Quantum Max Cut on a graph with 14 vertices and 21 edges

On 14 qubits, hᵢⱼ = (1 − SWAPᵢⱼ)/2 projects on a singlet. Bound the top eigenvalue λ of Σ hᵢⱼ over the 21 edges 1–2, 1–3, 2–3, 2–4, 3–4, 4–5, 4–9, 5–6, 5–7, 6–7, 6–11, 7–8, 8–9, 8–10, 9–10, 10–11, 11–12, 11–13, 12–13, 12–14, 13–14.

Bounds are rounded outwards (lower ones down, upper ones up). Percentages come from the printed bounds, and the share of λ that the matching achieves is rounded down.

Any state's score bounds λ from below. A maximum cut, {1,4,6,8,10,12,13} | {2,3,5,7,9,11,14}, misses 2–3, 5–7, 8–10, 12–13, and scores 17/2 as a product state. Singlets on the matching 1–3, 2–4, 5–6, 7–8, 9–10, 11–13, 12–14 leave 1/4 on the other edges, and score 7 + 14/4 = 10.5.

From above, a star of d edges has Σh ≤ (d+1)/2, so the positive parts of 2⟨h⟩ − 1 form a fractional matching. Its dual, yᵢ + yⱼ ≥ 1 with y = 1/2 on every vertex, gives λ ≤ (21 + 7)/2 = 14.

Squares of Hermitian operators are nonnegative, and expand by h² = h and {hᵢⱼ, hᵢₖ} = (hᵢⱼ + hᵢₖ − hⱼₖ)/2. Images are under the 16 symmetries generated by (2 3), (12 13), (1 14)(2 12)(3 13)(4 11)(5 6)(9 10) and (5 9)(6 10)(7 8).
  (5 − 2(h₂,₄ + h₃,₄ + h₄,₅ + h₄,₉))² = 25 − 10(h₂,₄ + h₃,₄ + h₄,₅ + h₄,₉) − 2(h₂,₃ + h₂,₅ + h₂,₉ + h₃,₅ + h₃,₉ + h₅,₉), weight 3, 2 images
  (3 − 2(h₁,₂ + h₁,₃ + h₂,₃))² = 9 − 6(h₁,₂ + h₁,₃ + h₂,₃), weight 5, 2 images
  (3 − 2(h₅,₆ + h₅,₇ + h₆,₇))² = 9 − 6(h₅,₆ + h₅,₇ + h₆,₇), weight 5, 2 images
The weighted sum is ≥ 0, with constant 2×3×25 + 2×5×9 + 2×5×9 = 330. Dropping non-edges, each coefficient of −h should reach 30:
  1–2, 1–3, 12–14, 13–14: 5×6 = 30
  2–3, 12–13: 3×2 + 5×6 = 36
  2–4, 3–4, 11–12, 11–13: 3×10 = 30
  4–5, 4–9, 6–11, 10–11: 3×10 = 30
  5–6, 9–10: 5×6 = 30
  5–7, 6–7, 8–9, 8–10: 5×6 = 30
  7–8: 0, short by 30
Since h ≤ 1, λ ≤ (330 + 30)/30 = 12.

Diagonalization certifies 11.49723 ≤ λ ≤ 11.49724. Measured from the lower end, the stars are 22% off and these squares 4.4%. At level k of a hierarchy, a semidefinite program finds the best sum of squares of degree-k polynomials in Paulis or swaps:
  Pauli level 1 (25 moments): λ ≤ 15.4953, 35% off
  swap level 1 (511 moments, 0.3 s): λ ≤ 11.6565, 1.4% off
  Pauli level 2 (511 moments, 0.5 s): λ ≤ 11.5510, 0.47% off
  swap level 1 plus products of two edges (1711 moments, 4 s): λ ≤ 11.49781, 0.0050% off

Uncertified ⟨h⟩ at swap level 1 (in brackets, the top eigenstate), for one edge of each symmetry class: 0.74 (0.75) on 1–2, 0.01 (0.00) on 2–3, 0.63 (0.66) on 2–4, 0.57 (0.52) on 4–5, 0.76 (0.82) on 5–6, 0.36 (0.30) on 5–7, 0.90 (0.96) on 7–8.

Total spin 7 scores 0. For each lower total spin S, the top eigenvalue, and its bound from swap level 1 with ⟨hS²⟩ = S(S+1)⟨h⟩ imposed:
  S = 6, irrep [13,1], dimension 14 − 1 = 13: x/2 ≈ 2.879, where x⁴ − 12x³ + 46x² − 60x + 12 = 0; bound 2.950
  S = 5, irrep [12,2], dimension 91 − 14 = 77: 5.567; bound 5.760
  S = 4, irrep [11,3], dimension 364 − 91 = 273: 7.602; bound 7.999
  S = 3, irrep [10,4], dimension 1001 − 364 = 637: 9.063; bound 9.656
  S = 2, irrep [9,5], dimension 2002 − 1001 = 1001: 10.361; bound 10.852
  S = 1, irrep [8,6], dimension 3003 − 2002 = 1001: 11.210; bound 11.541
  S = 0, irrep [7,7], dimension 3432 − 3003 = 429: 11.497; bound 11.651
Only S = 0 and 1 have bounds reaching λ.

By the printed squares alone, the matching achieves 10.5/12 ≥ 87.5% of λ.